Bound states of a waveguide junction with three leads

· · · · · ↑ · ·
· · · · A B · ·
· · C D E · · ·
F G H I J K L M
· N O P · Q R ·
· ↓ · S · · ↓ ·

A to S are unit squares. Each arrow continues its row or column to infinity. With hard walls, bound the eigenvalues λₙ of −∇² below the continuum.

Bounds are rounded outwards (lower ones down, upper ones up). Gaps and binding energies come from the printed numbers.

The leads are 1 wide, so the continuum's edge is π² = 9.869604. Cutting off the leads and separating these pieces, with Neumann conditions on all sides that aren't entirely wall, can only lower any level that lies below the edge:

piece | size | hard on | levels/π²
AB, QR | 2×1 | left, right | (1/2)² + 0 = 1/4; too high: 1 + 0 = 1
CDE, NOP | 3×1 | left, right | (1/3)² + 0 = 1/9; (2/3)² + 0 = 4/9; too high: 1 + 0 = 1
F | 1×1 | left, bottom, top | too high: (1/2)² + 1 = 5/4
GHIJ | 4×1 | no side | 0 + 0 = 0; (1/4)² + 0 = 1/16; (1/2)² + 0 = 1/4; (3/4)² + 0 = 9/16; too high: 0 + 1 = 1
KL | 2×1 | top | 0 + (1/2)² = 1/4; (1/2)² + (1/2)² = 1/2; too high: 1 + (1/2)² = 5/4
M | 1×1 | right, bottom, top | too high: (1/2)² + 1 = 5/4
S | 1×1 | left, right, bottom | too high: 1 + (1/2)² = 5/4

With twelve values below 1, at most twelve levels lie there. Hard walls around DEIJ (2×2, with 1/2), GHNO (2×2, with 1/2) and KLQR (2×2, with 1/2) prove at least three.

Cut each lead off. A hard wall at the cut raises the levels. A Robin wall with the coefficient κ = √(t − ε), where t is that lead's threshold, can only lower any level that lies below the energy ε. With ε at the edge, finite elements (Lehmann–Goerisch from below, Ritz from above) bracket the count:

lead kept, in widths | Robin levels ≥ | hard levels ≤ | count | time
0 | 2.208, 3.897, 4.121, 5.924, 6.527, 7.694, 8.646, 9.290, 9.707, 9.848, 10.41 | 2.246, 4.089, 4.519, 6.276, 6.554, 8.922, 9.470, 10.28 | 7 to 10 | 0.7 s
1/2 | 2.228, 4.002, 4.323, 6.092, 6.537, 8.255, 8.910, 9.525, 9.755, 9.897 | 2.231, 4.017, 4.356, 6.139, 6.541, 8.579, 9.212, 9.955 | 7 to 9 | 0.7 s
3/2 | 2.229, 4.009, 4.339, 6.115, 6.538, 8.393, 9.017, 9.620, 9.777, 9.894 | 2.230, 4.010, 4.340, 6.117, 6.540, 8.424, 9.065, 9.788, 9.933 | 8 to 9 | 0.9 s

Putting ε at each level gives the lower bounds below, and trial tails that decay at the rate κ give the upper ones. Binding is the edge minus the upper bound.

n | κ | lower | upper | binding/edge | gap/binding
1 | 2.763 | 2.22964 | 2.22966 | 77.4% | 0.00026%
2 | 2.42 | 4.00945 | 4.00959 | 59.4% | 0.0024%
3 | 2.351 | 4.33928 | 4.33932 | 56.0% | 0.00072%
4 | 1.937 | 6.11568 | 6.11574 | 38.0% | 0.0016%
5 | 1.824 | 6.53884 | 6.53891 | 33.7% | 0.0021%
6 | 1.208 | 8.40855 | 8.40885 | 14.8% | 0.021%
7 | 0.9107 | 9.03944 | 9.03996 | 8.41% | 0.063%
8 | 0.432 | 9.68278 | 9.68287 | 1.89% | 0.048%
9 | 0.2444 | 9.809719 | 9.809809 | 0.61% | 0.15%

So exactly nine levels lie below the edge, and the hard walls miss one. The maps give the trial probabilities in percent (uncertified), with the sign of ψ, or ± where both signs matter.

n = 1, with under 1% in the leads:
 ·  ·  ·  · <1 <1  ·  ·
 ·  ·  5 11  3  ·  ·  ·
<1  4 26 26  4 <1 <1 <1
 ·  3 11  7  · <1 <1  ·
 ·  ·  · <1  ·  ·  ·  ·

n = 2, with under 1% in the leads:
  ·   ·   ·   ·  −1  <1   ·   ·
  ·   ·  −1 −13 −11   ·   ·   ·
 <1  +9 +10 −10 −11  −4  −2  <1
  · +10 +13  +1   ·  −2  −2   ·
  ·   ·   ·  <1   ·   ·   ·   ·

n = 3, with 1% in the leads:
  ·   ·   ·   ·  <1  <1   ·   ·
  ·   ·  <1  −2  −1   ·   ·   ·
 <1  +1  ±1  −2  ±1 +21 +23  +1
  ·  +1  +2  <1   · +19 +24   ·
  ·   ·   ·  <1   ·   ·   ·   ·

n = 4, with 1% in the leads:
  ·   ·   ·   ·  +2  <1   ·   ·
  ·   ·  −1  ±4 +14   ·   ·   ·
 +1 +15  ±7 ±10  +8  +1  <1  <1
  · +18  ±6 −11   ·  <1  <1   ·
  ·   ·   ·  −1   ·   ·   ·   ·

n = 5, with under 1% in the leads:
  ·   ·   ·   ·  <1  <1   ·   ·
  ·   · +21 +10  −4   ·   ·   ·
 <1  +2 +14  ±9  −8  −1  <1  <1
  ·  <1 −10 −20   ·  <1  <1   ·
  ·   ·   ·  −1   ·   ·   ·   ·

n = 6, with 9% in the leads:
  ·   ·   ·   · +33 +29   ·   ·
  ·   ·  <1  ±1 +11   ·   ·   ·
 <1  −1  +1  −3  −6  −2  <1  <1
  ·  −1  +1  +1   ·  <1  +1   ·
  ·   ·   ·  <1   ·   ·   ·   ·

n = 7, with 11% in the leads:
  ·   ·   ·   ·  +1  +2   ·   ·
  ·   ·  ±1  −7  ±1   ·   ·   ·
 <1  ±1  +9  −2 +11 +22  −4  −1
  ·  −8  ±1  −1   ·  ±3 −14   ·
  ·   ·   ·  <1   ·   ·   ·   ·

n = 8, with 36% in the leads:
  ·   ·   ·   ·  <1  <1   ·   ·
  ·   ·  +3  +5  −1   ·   ·   ·
 −2 −10  −4  ±1  −2  +6  +1  <1
  · +13  +4  ±1   ·  ±1 −10   ·
  ·   ·   ·  <1   ·   ·   ·   ·

n = 9, with 36% in the leads:
  ·   ·   ·   ·  ±1 +10   ·   ·
  ·   ·  −1  −3 −12   ·   ·   ·
 +2  +5  −3 +14  ±2  <1  <1  <1
  ·  +3  −6  ±2   ·  <1  <1   ·
  ·   ·   ·  <1   ·   ·   ·   ·